Extinction rate of a population with double branching and gap filling

Each site of an infinite chain is empty (0) or holds a particle (1). Strings of adjacent sites change as follows:
1 → 0 at rate 1
010 → 111 at rate 1.5
101 → 111 at rate 1.5
Bound the gap α above the empty state: the supremum of the rates at which the mean particle number decays exponentially from every finite start.

Bounds are rounded outwards (lower ones down, upper ones up). The percentage width comes from the printed bounds.

Let [w] count the occurrences of a pattern w, with * for any site, and let a prime denote the expected rate of change. Empty sites can be eliminated, as in [10] = [1] − [11]. Then
[1]′ = 2[1] − 6[11] + 1.5[1*1] + 1.5[111]
[11]′ = 3[1] − 8[11] + 6[1*1] − 3[111] − 1.5[1*11] − 1.5[11*1] + 3[1111]
[111]′ = 1.5[1] − 3[11] + 4.5[1*1] − 6[111] + 1.5[1*11] + 1.5[11*1] − 3[1111] − 3[11*11] + 3[11111]

Lower bounds. These equations need not close. It is enough to find a combination F, at least a multiple of the particle number, with F′ ≤ −γF in every finite configuration; then α ≥ γ.
- F = [1] has F′ = 2[1] − 6[11] + 1.5[1*1] + 1.5[111]. On the configurations 1, 11, 101, 111, 1001, 1011, 1101, 1111, −F′/F is −2.00, 1.00, −2.75, 1.00, −2.00, −0.50, −0.50, 1.00. In general −F′ + 3.5F = 4.5[11] + 1.5[001] + 3[011] ≥ 0, which does not show decay.
- F = 30[1] − 17[11] = 13[1] + 17[01] has F′ = 9[1] − 44[11] − 57[1*1] + 96[111] + 25.5[1*11] + 25.5[11*1] − 51[1111]. On the configurations 1, 11, 101, 111, 1001, 1011, 1101, 1111, −F′/F is −0.30, 0.60, 0.65, 0.39, −0.30, 0.66, 0.66, 0.26. In general −F′ + 0.31F = 0.03[1] + 0.27[01] + 13.5[011] + 31.5[101] + 25.5[0011] + 25.5[0101] ≥ 0, which does not show decay.
- F = 50[1] − 43[11] + 13[111] = 20[1] + 17[01] + 13[010] has F′ = −9.5[1] + 5[11] − 124.5[1*1] + 126[111] + 84[1*11] + 84[11*1] − 168[1111] − 39[11*11] + 39[11111]. On the configurations 1, 11, 101, 111, 1001, 1011, 1101, 1111, −F′/F is 0.19, 0.25, 1.44, 0.22, 0.19, 0.60, 0.60, 0.21. In general −F′ − 0.15F = 0.95[01] + 1.05[010] + 4.5[0011] + 45[0101] + 40.5[1010] + 39[01010] ≥ 0, so α ≥ 0.15.

Upper bounds. Ending the process once its particles span more than 3 sites only speeds the decay. The shapes 1, 11, 101, 111 then have the generator G = [[−2.5,0,0,1.5], [2,−2,0,0], [2,0,−6.5,1.5], [0,2,1,−3]]. The vector f = (3, 4, 2, 4) has −Gf = (1.5, 2, 1, 2) ≤ 0.500f, so α ≤ 0.500. Widths 2, 4, 6, 9, 12 with f optimized give 2.00, 0.369, 0.325, 0.3149, 0.31391 (the last in 4 s).

An F with F′ ≥ −γF likewise gives α ≤ γ. Linear programs over the patterns up to each length, verified in integers, give:
length | α ≥ | α ≤ | seconds
1 | fails (≈ −3.5) | 1.00 | 0.2
2 | fails (≈ −0.30) | 0.697 | 0.2
3 | 0.168 | 0.500 | 0.2
4 | 0.276 | 0.404 | 0.2
5 | 0.3079 | 0.353 | 0.3
6 | 0.3120 | 0.329 | 0.7
8 | 0.31369 | 0.3165 | 11

So 0.31369 ≤ α ≤ 0.31391, a width of 0.070% of the upper bound. Of the lengths tried, 3 is the first to prove exponential extinction.